Glauber dynamics of the hard-core gas on the cubic lattice with a site on every edge

Every site of the cubic lattice with a site on every edge (each corner site has 6 neighbours; each edge site has 2 neighbours) has a particle (●) or none (○). A configuration's weight has a factor 0 per bond with both ends occupied, 1/2 per particle on corner sites and 2/3 per particle on edge sites. At rate 1 each site is redrawn given the rest. Bound the generator's least nonzero decay rate Δ, for all large periodic systems whose sides are multiples of 6 cells.

All bounds and ranges are rounded outwards (lower limits down, upper ones up). The percentage width comes from the printed bounds.

Dobrushin's bound. A one-site difference between two coupled copies heals at rate 1. It spreads to a neighbour no faster than its influence, the total variation by which it changes that neighbour's law. So Δ ≥ 1 − Σ influence. Throughout, outside neighbours are treated as independent, even if shared or adjacent, which only adds cases. A site's law, as one neighbour (the partner) changes, with one row for each value of its odds:
other neighbours | odds ●:○ without the partner | P(●) if the partner is ●, ○ | influence
corner site:
●●●●● | 0:1 | 0, 0 | 0
○○○○○ | 1:2 | 0, 1/3 | 1/3
edge site:
● | 0:1 | 0, 0 | 0
○ | 2:3 | 0, 2/5 | 2/5
Here weighting corner and edge sites 2:1 multiplies each term by the neighbour's weight over the site's, and 1 − max(3·2/5, 4·1/3) is −1/3, so it fails.

Pairs. Minus the generator is a sum H of projectors hₓ = 1 − (conditional average over site x), which commute unless adjacent, so H² ≥ H + Σ{h,h′} over bonds. Also {h,h′} ≥ −c(th + h′/t) for any t > 0, with c the two sites' maximal correlation given the rest. The largest distinct values:
their odds without each other | joint weights | c²
1:2, 2:3 | [[0,3], [4,6]] | 12²/(3·10·4·9) = 2/15
So c ≤ 0.3652. Then weighting corner and edge sites 7:4 multiplies each term by the neighbour's weight over the site's, and 1 − max((24/7)·0.3652, (7/2)·0.3652) is about −0.28, so it fails.

Clusters. A semidefinite program shares the products in H² among the bonds and the connected sets of k sites, so that each set's Σb{h,h′} + Σah is ≥ 0 for every boundary. Then Δ ≥ 1 − Σa, summed over the sets that contain a site.
k | shapes | boundary cases | Δ ≥ (each a constant) | Δ ≥ (each a depends on the neighbours) | unknowns in the latter | seconds
2 | 1 | 3 | fails (≈ −0.26) | fails (≈ −0.26) | 2 | <0.01
3 | 2 | 11 | fails (≈ −0.0092) | fails (≈ −0.0092) | 10 | 0.02
4 | 2 | 18 | 0.159 | 0.159 | 16 | 0.04
5 | 4 | 40 | 0.253 | 0.253 | 35 | 0.1
Without the positive products of non-neighbours, k = 5 gives none.

Upper bound. Δ ≤ ⟨H²⟩/⟨H⟩ for any test function. Take Σεₓuₓ, with u = 1, 0 on ●, ○ and ε alternating in sign, of size 4:1 on corner and edge sites. With dₓ = hₓuₓ, the ratio is 1 + 2Σ_bonds Re(ε*ε′)⟨dd′⟩/Σ_sites |ε|²⟨d²⟩. Each average lies between its extremes over all boundary conditions of a surrounding patch:
patch | ⟨d²⟩ corner | ⟨d²⟩ edge | ⟨dd′⟩ | Δ ≤
8 sites (0.01 s) | 0.015 to 0.172 | 0.137 to 0.235 | 0.0046 to 0.0616 | 0.937
10 sites (0.01 s) | 0.0151 to 0.0949 | 0.137 to 0.235 | 0.0046 to 0.0616 | 0.901
14 sites (0.02 s) | 0.0151 to 0.0348 | 0.148 to 0.23 | 0.0046 to 0.0447 | 0.823
20 sites (0.4 s) | 0.0154 to 0.0348 | 0.199 to 0.23 | 0.0053 to 0.0119 | 0.796
Per cell, the last is 1 + (−48·0.0053)/(16·0.0348 + 3·0.23). So 0.253 ≤ Δ ≤ 0.796, a width of 68% of the upper bound.